Second-order bounds on the C5–C6 π bond order in [CH₂CHCHCHCHCHCHNH₂]⁺

C₇H₁₀N⁺ is the planar all-trans zigzag CH₂–CH–CH–CH–CH–CH–CH–NH₂, numbered 1 to 8 in that order. Its chain bonds lie in the yz plane at ±30° to +y, with the even atoms towards +z, and all its angles are 120°. It has C1–C2 = 1.36, C2–C3 = 1.44, C3–C4 = 1.38, C4–C5 = 1.42, C5–C6 = 1.39, C6–C7 = 1.41, C7–N8 = 1.32, C–H = 1.09 and N–H = 1.01 Å. Ĥ is the Coulomb Hamiltonian of 8 π electrons (50 more are frozen) in 8 orbitals: π₁² π₂² π₃² π₄² of Hartree–Fock (RHF) in cc-pVDZ, and the 4 virtual π combinations closest to the STO-3G space. Its rounded integrals define a finite-basis problem, not the continuum one. Energies are in Eh, with totals counted from E(RHF) = −325.119 Eh. The Fock levels are π₁ −0.704 (56% on N8), π₂ −0.614 (28% on C4), π₃ −0.541 (28% on C2), π₄ −0.441 (27% on C4), π₅ −0.061 (30% on C5), π₆ 0.079 (25% on C7), π₇ 0.187 (23% on C6) and π₈ 0.261 (25% on C3). Percentages are uncertified weights of orbitals on atoms and, below, of vectors in excitations i → a of the RHF determinant (only the largest are listed).

ψ is the lowest of 1764 ¹A′ states (in Cs), and A is the C5–C6 π bond order, ½(u†v + v†u) summed over spin, for their atomic p_x orbitals u and v. Operators are projected on these states. Atomic orbitals are the valence STO-3G functions, projected on the active orbitals and Löwdin-orthogonalized. Enclose ⟨A⟩ in ψ with a width quadratic in the error of the trial states φ: configuration interaction with at most a given number of unpaired electrons, the seniority. A sharp floor under the second level may be used. Bounds are rounded outwards. Widths are taken from the printed bounds; other table entries, intermediate steps and diagnostics use unrounded values.

As exceptions, shares of the width and ratios quoted in the text come from the printed numbers. The bound s on the sine of φ's angle to ψ is rounded up.

The one-electron matrix of A has the rounded eigenvalues −0.5, 0 (×6), 0.5. Filling the unrounded ones from either end with 4 pairs gives A₋ = −1 ≤ A ≤ A₊ = 1. The second ¹A′ level (77% π₄ → π₅), rounded down, is β = 0.119. A verified Cholesky factorization of Ĥ − β plus a rank-one term proves that only ψ lies below it (this step needs the whole matrix, and is not timed below). Let E and a be the means in φ, r = (Ĥ − E)φ, σ = ‖r‖ and f = (A − a)φ. By Temple and Eckart, the sine of φ's angle to ψ is at most s = σ/√(σ² + (β − E)²).

For x ⊥ φ, subtracting [Ĥ, |x⟩⟨φ| − |φ⟩⟨x|] from A leaves ⟨A⟩ unchanged since ψ is an eigenstate (the hypervirial theorem). In φ, the mean becomes a′ = a − 2⟨r, x⟩ and the spread ρ = ‖f − Kx‖, where K is Ĥ − E projected off φ. Splitting ψ along and across φ then puts ⟨A⟩ between a′ ∓ 2sρ + s²(A∓ − a′ ∓ 2σ‖x‖), and solving Kx ≈ f removes the term linear in s.

Seniority 6 has E = −0.0745 and σ = 0.009487, so s = 0.009487/√(0.009487² + 0.1935²) ≈ 0.0490. It has a = 0.70640, ‖f‖ = 0.4072 and ⟨r, f⟩ = 3.72×10⁻⁶. On f, K has mean 0.61337 and root mean square 0.68512, so the best multiple is x = (0.61337/0.68512²) f = 1.31 f, with ρ = 0.4072×√(1 − (0.61337/0.68512)²) ≈ 0.181. With x minimizing ρ among m vectors f, Kf, …:
m | ms | ρ | ‖x‖ | a′ | 2sρ | lower | upper
0 | – | 0.407 | 0 | 0.70640 | 0.0399 | 0.662 | 0.747
1 | 19 | 0.181 | 0.532 | 0.70639 | 0.0178 | 0.684 | 0.725
2 | 39 | 0.0960 | 0.820 | 0.70632 | 0.00941 | 0.692 | 0.717
4 | 66 | 0.0434 | 0.990 | 0.70650 | 0.00425 | 0.698 | 0.712
8 | 110 | 0.00989 | 1.08 | 0.70649 | 0.000969 | 0.7013 | 0.7083
16 | 160 | 0.000257 | 1.09 | 0.70648 | 2.51×10⁻⁵ | 0.7023 | 0.7073
32 | 270 | 1.39×10⁻⁷ | 1.09 | 0.70648 | 1.36×10⁻⁸ | 0.7023 | 0.7073

At m = 16 the bounds are 0.70648 − 2.51×10⁻⁵ − 0.00240×(1.706 + 0.021) and 0.70648 + 2.51×10⁻⁵ + 0.00240×(0.294 + 0.021). The two terms in ρ are then 1.0% of the width, against 94% at m = 0. The last x is 40% π₄ → π₅, 12% π₃ → π₆ and 7.1% π₃ → π₅, and its largest contribution to a′ − a is 7.6×10⁻⁵ (π₁ π₂ π₃ π₄ → π₅ π₆ π₇ π₈).

Diagonalization gives 0.7065, from which these errors are counted. Each row uses the first m within 15% of its best width (before clipping to A's range), and the last column divides its width by 0.00749, the distance from RHF's 0.69897 to the uncertified true 0.70646 (A₋ or A₊ marks a bound no better than that):
φ | dimension | σ | s | error of a | of the last a′ | width at m = 0 | m used | lower | upper | relative width
RHF | 1 | 0.241 | 0.897 | −0.0075 | 0.071 | 2.0 | 0 | A₋ | A₊ | 270
seniority 0 | 70 | 0.226 | 0.855 | −0.012 | 0.043 | 2.0 | 0 | A₋ | A₊ | 270
seniority 2 | 630 | 0.196 | 0.790 | −0.0034 | 0.028 | 2.0 | 1 | −0.9 | A₊ | 250
seniority 4 | 1470 | 0.0429 | 0.218 | −0.00051 | 0.00055 | 0.46 | 8 | 0.61 | 0.74 | 17
seniority 6 | 1750 | 0.00949 | 0.0490 | −5.9×10⁻⁵ | 1.7×10⁻⁵ | 0.085 | 16 | 0.7023 | 0.7073 | 0.67

For RHF and seniority 0 the commutator gains less than 15%. From seniority 0 to seniority 6, s falls 17-fold, the plain width 24-fold and the corrected one 400-fold. The RHF value, 0.69897, is first excluded by seniority 6, and that proves that correlation in this space raises ⟨A⟩ by 0.0033 to 0.0084. Of the uncertified shift, 0.0075, changes of occupation (chiefly π₂ −0.044, π₃ −0.058, π₄ −0.086, π₅ +0.077 and π₆ +0.062) supply −0.0325. The other 0.0400 is off-diagonal, A_pq times the density matrix, with its largest terms from π₄–π₅ (2×0.122×0.104 ≈ 0.025), π₃–π₅ (2×0.0980×0.0422 ≈ 0.0083) and π₃–π₆ (2×0.0855×0.0280 ≈ 0.0048).

Changing C5–C6 from 1.39 Å, with new orbitals, seniority 6 gives:
C5–C6 | RHF | range | s | m | ρ | a′ | lower | upper
1.20 Å | 0.7947 | [−1, 1] | 0.053 | 16 | 0.00013 | 0.7935 | 0.7883 | 0.7942
1.50 Å | 0.6359 | [−1, 1] | 0.049 | 16 | 0.00038 | 0.6498 | 0.6458 | 0.6507
1.70 Å | 0.51 | [−1, 1] | 0.048 | 16 | 0.00068 | 0.5282 | 0.5246 | 0.5294

So ⟨A⟩ falls at each step from 1.20 Å to 1.70 Å.